Moment hierarchy for a compass-type model on the bilayer square lattice, K = (1, 1)

Spins 1/2 with Pauli matrices σ = (X, Y, Z) sit on the infinite bilayer square lattice. Its 2D cell has four sites (A1 to A4), and A2(−1,0) is A2 shifted by (−1,0) cells. Each cell's ten bonds form two symmetry classes:
class 1, K₁ = 1: x-bonds A1–A2(−1,0), A1–A2(0,−1), A3–A4, A3–A4(1,1); y-bonds A1–A2, A1–A2(−1,−1), A3–A4(1,0), A3–A4(0,1) (in a layer, making separate nets)
class 2, K₂ = 1: x-bond A1–A4; y-bond A2–A3 (rungs, making dimers)
H = Σ K σᵞᵢσᵞⱼ counts each bond once. Here γ is the bond's own axis. Bound the ground-state energy per site, e.

Bounds and proved ranges are rounded outwards (lower ends down, upper ends up). Gaps and percentages come from the printed numbers.

Let k₁, k₂ be the means of ⟨σᵞσᵞ⟩ over each class. Then e = 2k₁ + 0.5 k₂. A symmetry that permutes the bonds' axes permutes X, Y and Z with them, by a rotation that includes time reversal if the permutation is odd. Squares give a first bound. Products are symmetrized, so that anticommuting strings cancel, and a string outside H is bounded by ±1.
Call A1 site 0 and A2(−1,0), A2(0,−1), A2, A2(−1,−1), A4 sites 1 to 5, with T₁ = X₀X₁+X₀X₂+Y₀Y₃+Y₀Y₄ and T₂ = X₀X₅. For V = 3.6 + T₁ + T₂,
  0 ≤ V² = 12.96 + 7.2 T₁ + 7.2 T₂ + T₁² + 2T₁T₂ + T₂².
On average T₁ = 4k₁, T₂ = k₂, T₁² ≤ 8, T₁T₂ ≤ 2 and T₂² = 1, so 28.8 k₁ + 7.2 k₂ ≥ −25.96.
Multiplying by 5/72 gives e ≥ −1.8028.

Any state bounds e from above. These repeat a unit along the given cell vectors, perhaps with commuting or disjoint gates on top, so that interval arithmetic can evaluate them on the infinite lattice.
optimized unit | repeated by | e ≤
four unentangled spins | (1,0) (0,1) | −1.2807
four spins with 10 commuting gates exp(−iθSᶻSᶻ), one a bond, in local axes | (1,0) (0,1) | −1.3760
one 16-site cluster | (2,0) (0,2) | −1.3335
one 16-site cluster joined by four 4-site gates | (2,0) (0,2) | −1.3843

The matrix ⟨P†Q⟩ over any list of operators is positive semidefinite in every state. A ground state averaged over symmetries keeps its energy, so entries can be equated under translations and 16 point operations, and many vanish or coincide by spin symmetries and time reversal. Optimizing over the remaining entries, or moments, is a semidefinite program, whose dual certificate is verified in interval arithmetic. The list is centred on A1, with 1 included, and reach is the sum of an operator's sites' distances from the centre, in bonds. For example, with A1, A2(−1,0), A2, A4 as sites 0 to 3, the matrix's real part includes
P \ Q | X₀ | X₁ | X₃ | iZ₀Y₂
X₀ | 1 | k₁ | k₂ | k₁
X₁ | k₁ | 1 | ⟨X₁X₃⟩ | 0
X₃ | k₂ | ⟨X₁X₃⟩ | 1 | 0
iZ₀Y₂ | k₁ | 0 | 0 | 1

rung | operators added (how many) | moments | e ≥ | relative gap to −1.3843 | uncertified k₁, k₂ | seconds
1 | X, Y, Z to reach 1 (18); H's own bond strings to reach 1 (5) | 10 | −1.7678 | 28% | −0.71, −0.71 | <0.1
2 | X, Y, Z to reach 3 (114); H's own bond strings to reach 7 (125) | 258 | −1.7678 | 28% | −0.71, −0.71 | 0.3
3 | other Pauli strings on bonds to reach 3 (200) | 445 | −1.4852 | 7.3% | −0.59, −0.63 | 0.5
4 | products of spins two steps apart to reach 2 (198) | 1261 | −1.4609 | 5.5% | −0.57, −0.62 | 2
5 | three-spin products to reach 2 (270) | 1357 | −1.4517 | 4.9% | −0.57, −0.60 | 2
6 | X, Y, Z to reach 6 (438); other Pauli strings on bonds to reach 7 (1000); three-spin products to reach 4 (1026) | 6772 | −1.4303 | 3.3% | −0.56, −0.60 | 99
Three-spin products live on connected triples.

Starting from rung 5's −1.4517, each group of operators is either dropped or extended by one shell, and the extensions' gains were used to choose rung 6:
operators | e ≥ if dropped | next reach (how many) | moments | e ≥ if extended
X, Y, Z | −1.4695 | 4 (198) | 1840 | −1.4465
H's own bond strings | −1.4558 | 9 (205) | 1732 | −1.4511
other Pauli strings on bonds | −1.4683 | 5 (520) | 2076 | −1.4461
products of spins two steps apart | −1.4751 | not run | – | –
three-spin products | −1.4609 | 3 (810) | 1674 | −1.4458
Dropping products of spins two steps apart costs most, 0.0234 or 35% of that rung's gap. Of the extensions that were run, that of three-spin products gains most, 0.0059 or 8.8% of that rung's gap.

Rung 6 raises the −1.8028 worked out above to −1.4303, with a separate certificate that isn't printed. So −1.4303 ≤ e ≤ −1.3843, which is 0.1036 to 0.1496 below the unentangled state's −1.2807. Diagonalizing 16 sites with periods (2,0) (0,2) gives an uncertified −1.4289. Minimizing and maximizing a mean under rung 5 and e ≤ −1.3843 bounds it too.
symmetry-averaged mean | rung 6, uncertified | best trial state | proved range
k₁ | −0.564 | −0.544 | −0.602 to −0.498
k₂ | −0.603 | −0.591 | −0.775 to −0.361

At other values of K₂, rung 5 and a state with commuting gates, its repeating unit and angles chosen afresh for each row, give these bounds, beside the rung's uncertified means:
K₂ | e ≥ | e ≤ | relative gap | k₁ | k₂
0.25 | −1.2512 | −1.1786 | 6.2% | −0.60 | −0.44
0.5 | −1.3110 | −1.2403 | 5.7% | −0.59 | −0.51
0.75 | −1.3785 | −1.3062 | 5.5% | −0.58 | −0.56
1.25 | −1.5295 | −1.4498 | 5.5% | −0.57 | −0.64
1.5 | −1.6110 | −1.5273 | 5.5% | −0.56 | −0.67
2 | −1.7838 | −1.6927 | 5.4% | −0.54 | −0.71